Order of two Bloch levels at k = (0, 1/2, 1) in a rhombohedral lattice with space group R3̄m

A particle in the infinite continuum has H = −∇² + V, with

V = −0.1 C₁ − 0.1 C₂
C₁ = cos(x + z) + cos(y − z) + cos(x − y − z)
C₂ = cos(2x + 2z) + cos(2y − 2z) + cos(2x − 2y − 2z)

The coordinates are the phases bᵢ·r of the conventional cell's reciprocal basis, so ∇² = ∂x² + ∂x∂y + ∂y² + 0.25∂z², with energies in units of ħ²b₁²/2m. Reciprocal vectors G = (h, j, l) have integer entries with j + l − h divisible by 3, and |G|² = h² + hj + j² + 0.25l².

At Bloch vector k = (0, 1/2, 1), sector A is even under (x, y, z) → (−x, −y, −z) and (−x + y, y, z). Sector B is even under (−x + y, y, z), and odd under (−x, −y, −z). Bound their lowest levels, E_A and E_B, and Δ = E_B − E_A.

Bounds are rounded outwards (lower ones down, upper ones up). Percentages, and bounds on Δ for this V, come from the printed numbers.

Term by term, V ≥ v = −(0.1×3 + 0.1×3) = −0.6.

Sector A has symmetrized waves of kinetic energy 0.5, 0.75, 1.25, …, of which twelve are needed.

function | kinetic energy t | mean square
f₁ = cos(y/2 + z) | 0.5 | 1/2
f₂ = cos(x − y/2) | 0.75 | 1/2
f₃ = cos(y/2 − 2z) | 1.25 | 1/2
f₄ = cos(x − 3y/2 + z) + cos(x + y/2 − z) | 2 | 1
f₅ = cos(3y/2) | 2.25 | 1/2
f₆ = cos(x − 3y/2 − 2z) + cos(x + y/2 + 2z) | 2.75 | 1
f₇ = cos(2x − 3y/2 − z) + cos(2x − y/2 + z) | 3.5 | 1
f₈ = cos(3y/2 − 3z) | 4.5 | 1/2
f₉ = cos(x − 5y/2 + 2z) + cos(x + 3y/2 − 2z) | 5.75 | 1
f₁₀ = cos(5y/2 − z) | 6.5 | 1/2
f₁₁ = cos(2x − 5y/2 − 3z) + cos(2x + y/2 + 3z) | 7.5 | 1
f₁₂ = cos(3x − 5y/2 − 2z) + cos(3x − y/2 + 2z) | 8.75 | 1

C₁f₁ = f₂ + (1/2) f₃ + (1/2) f₅ + (1/2) f₆
C₂f₁ = (1/2) f₇ + (1/2) f₈ + (1/2) f₁₀ + (1/2) f₁₁
Vf₁ = −0.1 f₂ − 0.05 f₃ − 0.05 f₅ − 0.05 f₆ − 0.05 f₇ − 0.05 f₈ − 0.05 f₁₀ − 0.05 f₁₁
C₁f₂ = f₁ + (1/2) f₄ + (1/2) f₇
C₂f₂ = (1/2) f₆ + (1/2) f₉ + (1/2) f₁₂
Vf₂ = −0.1 f₁ − 0.05 f₄ − 0.05 f₆ − 0.05 f₇ − 0.05 f₉ − 0.05 f₁₂

So f₁ has energy θ = 0.5, and squared couplings (after normalization) w₂ = 0.1² = 0.01, w₃ = 0.05² = 0.0025, w₅ = 0.05² = 0.0025, w₆ = 0.05²×2 = 0.005, w₇ = 0.05²×2 = 0.005, w₈ = 0.05² = 0.0025, w₁₀ = 0.05² = 0.0025 and w₁₁ = 0.05²×2 = 0.005. Orthogonal to f₁ and f₂, H ≥ t + v ≥ 1.25 − 0.6 = 0.65. So E = 0.441 is a lower bound if the Schur complement of H − E on f₁ and f₂ is nonnegative. Each other function lowers that by at most the product of its couplings over t + v − E, which leaves 1/2 × [[a, b], [b, c]], with
a = 0.059 − 0.0025/0.209 − 0.0025/1.209 − 0.005/1.709 − 0.005/2.459 − 0.0025/3.459 − 0.0025/5.459 − 0.005/6.459 ≥ 0.038
c = 0.309 − 0.005/0.959 − 0.005/1.709 − 0.005/2.459 − 0.005/4.709 − 0.005/7.709 ≥ 0.2971
|b| = |−0.1 − 0.005/1.709 − 0.005/2.459| ≤ 0.105
As a > 0 and ac ≥ b², E_A ≥ 0.441. From above, f₁ + u f₂ has energy (0.5 − 0.2 u + 0.75 u²)/(1 + u²), and u = 0.35 gives E_A ≤ 0.465.

Sector B starts at t = 0.5, 1.25, 2, …, of which 13 are needed.

function | t | mean square
g₁ = sin(y/2 + z) | 0.5 | 1/2
g₂ = sin(y/2 − 2z) | 1.25 | 1/2
g₃ = sin(x − 3y/2 + z) − sin(x + y/2 − z) | 2 | 1
g₄ = sin(3y/2) | 2.25 | 1/2
g₅ = sin(x − 3y/2 − 2z) − sin(x + y/2 + 2z) | 2.75 | 1
g₆ = cos(x − y/2) sin 3z | 3 | 1/4
g₇ = sin(2x − 3y/2 − z) − sin(2x − y/2 + z) | 3.5 | 1
g₈ = sin(3y/2 − 3z) | 4.5 | 1/2
g₉ = sin(2x − 5y/2) − sin(2x + y/2) | 5.25 | 1
g₁₀ = sin(5y/2 − z) | 6.5 | 1/2
g₁₁ = sin(2x − 3y/2 − 4z) − sin(2x − y/2 + 4z) | 7.25 | 1
g₁₂ = sin(2x − 5y/2 − 3z) − sin(2x + y/2 + 3z) | 7.5 | 1
g₁₃ = sin(5y/2 − 4z) | 10.25 | 1/2

C₁g₁ = −(1/2) g₂ + (1/2) g₄ − (1/2) g₅
C₂g₁ = (1/2) g₇ − (1/2) g₈ + (1/2) g₁₀ − (1/2) g₁₂
Vg₁ = 0.05 g₂ − 0.05 g₄ + 0.05 g₅ − 0.05 g₇ + 0.05 g₈ − 0.05 g₁₀ + 0.05 g₁₂
C₁g₂ = −(1/2) g₁ − (1/2) g₃ − g₆ + (1/2) g₈
C₂g₂ = −(1/2) g₄ − (1/2) g₉ + (1/2) g₁₁ + (1/2) g₁₃
Vg₂ = 0.05 g₁ + 0.05 g₃ + 0.05 g₄ + 0.1 g₆ − 0.05 g₈ + 0.05 g₉ − 0.05 g₁₁ − 0.05 g₁₃

Here θ = 0.5, and w₂ = 0.05² = 0.0025, w₄ = 0.05² = 0.0025, w₅ = 0.05²×2 = 0.005, w₇ = 0.05²×2 = 0.005, w₈ = 0.05² = 0.0025, w₁₀ = 0.05² = 0.0025 and w₁₂ = 0.05²×2 = 0.005. Keeping g₁ and g₂, with E = 0.487 below 2 − 0.6:
a = 0.013 − 0.0025/1.163 − 0.005/1.663 − 0.005/2.413 − 0.0025/3.413 − 0.0025/5.413 − 0.005/6.413 ≥ 0.00379
c = 0.763 − 0.005/0.913 − 0.0025/1.163 − 0.005/1.913 − 0.0025/3.413 − 0.005/4.163 − 0.005/6.163 − 0.0025/9.163 ≥ 0.74974
|b| = |0.05 + 0.0025/1.163 + 0.0025/3.413| ≤ 0.05289
As a > 0 and ac ≥ b², E_B ≥ 0.487. From above, g₁ + u g₂ has energy (0.5 + 0.1 u + 1.25 u²)/(1 + u²), and u = −0.066 gives E_B ≤ 0.4967.

So far 0.022 ≤ Δ ≤ 0.0557, which already puts A lower. Now let P project on a sector's n functions of least kinetic energy, listed above or not. Ritz's upper bound ignores the rest. Schur's lower bound keeps the couplings to them, but lowers V to −0.6 among them. Aronszajn's lowers W = V + 0.6 ≥ 0 to WP(PWP)⁻¹PW, and also bounds the second level, which Temple's inequality needs.

sector | n | Ritz (upper) | Schur | Aronszajn | Temple | (upper − best lower)/splitting | time
A | 1 | 0.50 | 0.12 | 0.13 | −15.36 | 986% | 6 ms
A | 3 | 0.463 | 0.449 | 0.449 | 0.366 | 37% | 5 ms
A | 7 | 0.4566 | 0.4509 | 0.4510 | 0.3963 | 15% | 6 ms
A | 16 | 0.4530 | 0.4517 | 0.4517 | 0.4290 | 3.5% | 8 ms
A | 36 | 0.4518397 | 0.4518379 | 0.4518379 | 0.4517711 | 0.0048% | 10 ms
A | 80 | 0.45183807 | 0.45183803 | 0.45183803 | 0.45183644 | 0.00011% | 21 ms
B | 1 | 0.500 | 0.476 | 0.477 | 0.350 | 61% | 4 ms
B | 3 | 0.4967 | 0.4870 | 0.4872 | 0.4653 | 25% | 4 ms
B | 7 | 0.4913 | 0.4891 | 0.4891 | 0.4768 | 5.9% | 3 ms
B | 17 | 0.49011 | 0.48928 | 0.48928 | 0.48308 | 2.2% | 4 ms
B | 38 | 0.4893537 | 0.4893524 | 0.4893524 | 0.4893335 | 0.0035% | 6 ms
B | 86 | 0.48935253 | 0.48935250 | 0.48935250 | 0.48935190 | 8.0×10⁻⁵% | 18 ms

Hence 0.03751443 ≤ Δ ≤ 0.03751450, and A is lower. Among all the levels at this k (uncertified), E_A is band 1 and E_B is band 2.

First-order perturbation theory gives Δ = 0, missing the splitting. Second order gives 0.5 − 0.01/0.25 − 0.0025/0.75 − 0.0025/1.75 − 0.005/2.25 − 0.005/3 − 0.0025/4 − 0.0025/6 − 0.005/7 ≈ 0.449593 for A, which is provably too low, by about 6.0% of |Δ|. For B it gives 0.5 − 0.0025/0.75 − 0.0025/1.75 − 0.005/2.25 − 0.005/3 − 0.0025/4 − 0.0025/6 − 0.005/7 ≈ 0.489593, which is provably too high, by about 0.64% of |Δ|.

With λV in place of V, the two unrounded second-order sums predict Δ ≈ 0.04 λ².

λ | predicted | certified Δ
−1 | 0.0400 | [0.0324, 0.0325]
0.25 | 0.00250 | [0.00252, 0.00253]
0.5 | 0.0100 | [0.0100, 0.0101]
1 | 0.0400 | [0.0375, 0.0376]
2 | 0.160 | [0.123, 0.124]
4 | 0.640 | [0.345, 0.346]